Lehmann's bounds on four ¹A₁ levels of LiHe₂H⁶⁺ (triangle with a tail, R = 1.25 bohr)

Two electrons move in the continuum around fixed nuclei: He(1), He(2) and H form an equilateral triangle of side R, and Li is a distance R beyond H, on the line from the triangle's centre, where R = 1.25. In atomic units Ĥ = h₁ + h₂ + 1/r₁₂, with h = −∇²/2 − 2/r_He(1) − 2/r_He(2) − 1/r_H − 3/r_Li. Energies omit the nuclear repulsion, 2·2/1.25 + 3/1.25 + 4/1.25 + 2·6/2.415 ≈ 13.769. The point group is C2v, with He(1) at (0, 0.63, −1.01), He(2) at (0, −0.63, −1.01), H at (0, 0, 0.07) and Li at (0, 0, 1.32). In the sector ¹A₁ (totally symmetric), the levels are E₀ ≤ E₁ ≤ …, with each multiplet counted once. Enclose the lowest few together.

Energy bounds are rounded outwards (lower ones and ρ down, upper ones up), and certified gaps are rounded up. Heights above E₀ and their percentages come from the printed bounds.

The states of h below −1.47 are counted by the eigenvalues above 1 of its Birman–Schwinger kernel. Expanding that in 2024 Sturmians, with a bound on the rest, shows that eigenvalue number 29 is at most 0.989, so there are only 28: 13×a₁ + 6×b₂ + 6×b₁ + 3×a₂. Gaussian orbitals |i⟩ approximate those, and 2×b₂ + 5×a₁ + 3×b₁ + a₂ more allow for correlation. Bounds on their residuals prove h ≥ Σ eᵢ|i⟩⟨i| − 1.47(1 − P), where P projects on all 39. These are the main ones used below, with their radius about the centre of charge, their mean inverse distance from each kind of centre (which shows where they sit) and their e:

orbital | √⟨r²⟩ | ⟨1/r_He(1)⟩ | ⟨1/r_H⟩ | ⟨1/r_Li⟩ | e
1a₁ | 1.35 | 0.45 | 0.90 | 2.85 | −7.047
2a₁ | 1.19 | 1.41 | 1.04 | 0.59 | −6.225
3a₁ | 1.20 | 0.87 | 1.45 | 0.91 | −4.442
4a₁ | 2.0 | 0.55 | 0.67 | 0.58 | −3.040
5a₁ | 2.3 | 0.56 | 0.59 | 0.65 | −2.799

Without repulsion a configuration has its bare energy, the sum of its e. A state with an electron outside P is only known to lie above −7.047 − 1.47 = −8.517, a ceiling on every bound from these orbitals. Bazley's projection restores part of the repulsion: by Cauchy–Schwarz, 1/r₁₂ is at least the operator that is (Q r₁₂ Q)⁻¹ on a set Q of configurations and 0 elsewhere, so that replacement lowers every level.

Alone in Q, a configuration is lifted by 1/⟨r₁₂⟩, which is less than its true ⟨1/r₁₂⟩, while the others stay at their bare energies. The lowest few are:

sector | configuration | bare | ⟨r₁₂⟩ | bare + 1/⟨r₁₂⟩ | ⟨1/r₁₂⟩
¹A₁ | (1a₁)² | −7.047 − 7.047 = −14.094 | 0.8123 | −12.86 | 1.75
¹A₁ | 1a₁ 2a₁ | −7.047 − 6.225 = −13.272 | 2.046 | −12.78 | 0.641
¹A₁ | (2a₁)² | −6.225 − 6.225 = −12.450 | 1.197 | −11.61 | 1.13
¹A₁ | 1a₁ 3a₁ | −7.047 − 4.442 = −11.489 | 1.615 | −10.87 | 0.937
¹A₁ | 2a₁ 3a₁ | −6.225 − 4.442 = −10.667 | 1.331 | −9.92 | 1.01
¹A₁ | 1a₁ 4a₁ | −7.047 − 3.040 = −10.087 | 2.228 | −9.64 | 0.577
¹A₁ | 1a₁ 5a₁ | −7.047 − 2.799 = −9.846 | 2.319 | −9.41 | 0.667

That projection supplies a ρ ≤ Eₙ. Take the lowest n Ritz functions ψ of K correlated Gaussians, with upper bounds λ and residuals r = (Ĥ − λ)ψ. If their matrix of (Ĥ − x)(Ĥ − ρ) has k negative eigenvalues, then at least k levels lie between x and ρ, so Eₙ₋ₖ > x. That is Lehmann's bound. Even with half its kinetic energy, h is certified to stay above −14. So with T the electrons' kinetic energy and any s > 0, Ĥ + c ≥ (T + s)/2 for c = 28 + s/2. Dividing the product by Ĥ + c gives a weighted bound, in which (ρ + c)μ takes the place of ‖r‖² when x is near λ, for a certified μ ≥ 2⟨r|(T + s)⁻¹|r⟩. For comparison, "one by one" estimates the gap from applying that to single functions from the top down, each taking as its ρ the better of the result for the level above and Bazley's bound on it.

¹A₁ has 18·19/2 (a₁⊗a₁) + 8·9/2 (b₂⊗b₂) + 9·10/2 (b₁⊗b₁) + 4·5/2 (a₂⊗a₂) = 262 configurations. With Q made from the lowest orbitals:

orbitals | size of Q | E₀ ≥ | E₁ ≥ | E₂ ≥ | E₃ ≥ | E₄ ≥
1 | 1 | −13.272 | −12.863 | −12.450 | −11.489 | −10.667
2 | 3 | −12.959 | −12.589 | −11.576 | −11.489 | −10.667
3 | 4 | −12.959 | −12.588 | −11.550 | −11.489 | −10.667
4 | 7 | −12.953 | −12.541 | −11.531 | −10.771 | −10.087
6 | 10 | −12.950 | −12.539 | −11.527 | −10.769 | −10.087
9 | 21 | −12.939 | −12.527 | −11.500 | −10.746 | −9.878
13 | 38 | −12.934 | −12.511 | −11.497 | −10.720 | −9.869
28 | 139 | −12.928 | −12.498 | −11.483 | −10.702 | −9.837
33 | 183 | −12.921 | −12.479 | −11.477 | −10.695 | −9.817
39 | 262 | −12.905 | −12.420 | −11.449 | −10.659 | −9.800

Take n = 4, ρ = −9.8, s = 10 and c = 33. In brackets is each Ritz value's gap to its weighted lower bound, with both rounded outwards:

K | λ₀ | λ₁ | λ₂ | λ₃ | seconds
8 | −12.664 (7.950) | −12.083 (5.347) | −10.978 (4.123) | −10.281 (4.696) | 0.3
16 | −12.799 (1.451) | −12.200 (1.335) | −11.282 (2.007) | −10.469 (2.728) | 0.6
32 | −12.839 (0.275) | −12.259 (0.248) | −11.349 (0.658) | −10.538 (1.444) | 1.6
64 | −12.853 (0.044) | −12.268 (0.057) | −11.370 (0.111) | −10.562 (0.309) | 4.7
128 | −12.8558 (0.0060) | −12.2708 (0.0075) | −11.373 (0.020) | −10.567 (0.045) | 15
256 | −12.85609 (0.00084) | −12.2711 (0.0013) | −11.3741 (0.0025) | −10.5681 (0.0064) | 57

At K = 256, the certified gaps compare with the estimates from the matrix's diagonal alone:

level | ‖r‖²/(ρ − λ) | unweighted gap | μ(ρ + c)/(ρ − λ) | weighted gap | one by one
E₀ | 1.33/3.05609 ≈ 0.44 | 0.49 | 0.000109·23.2/3.05609 ≈ 0.00083 | 0.00084 | 0.0039
E₁ | 1.75/2.4711 ≈ 0.71 | 0.78 | 0.000134·23.2/2.4711 ≈ 0.0013 | 0.0013 | 0.0032
E₂ | 0.501/1.5741 ≈ 0.32 | 0.96 | 0.000165·23.2/1.5741 ≈ 0.0024 | 0.0025 | 0.0046
E₃ | 1.44/0.7681 ≈ 1.9 | 1.2 | 0.000207·23.2/0.7681 ≈ 0.0063 | 0.0064 | 0.0063

level | leading configurations (uncertified) | best enclosure | height above E₀
E₀ | 1a₁ 2a₁ 66%, (1a₁)² 32% | [−12.85693, −12.85609] | —
E₁ | (1a₁)² 63%, 1a₁ 2a₁ 30% | [−12.2724, −12.2711] | [0.58369, 0.58583] (±0.18%)
E₂ | (2a₁)² 96% | [−11.3766, −11.3741] | [1.47949, 1.48283] (±0.11%)
E₃ | 1a₁ 3a₁ 91% | [−10.5745, −10.5681] | [2.28159, 2.28883] (±0.16%)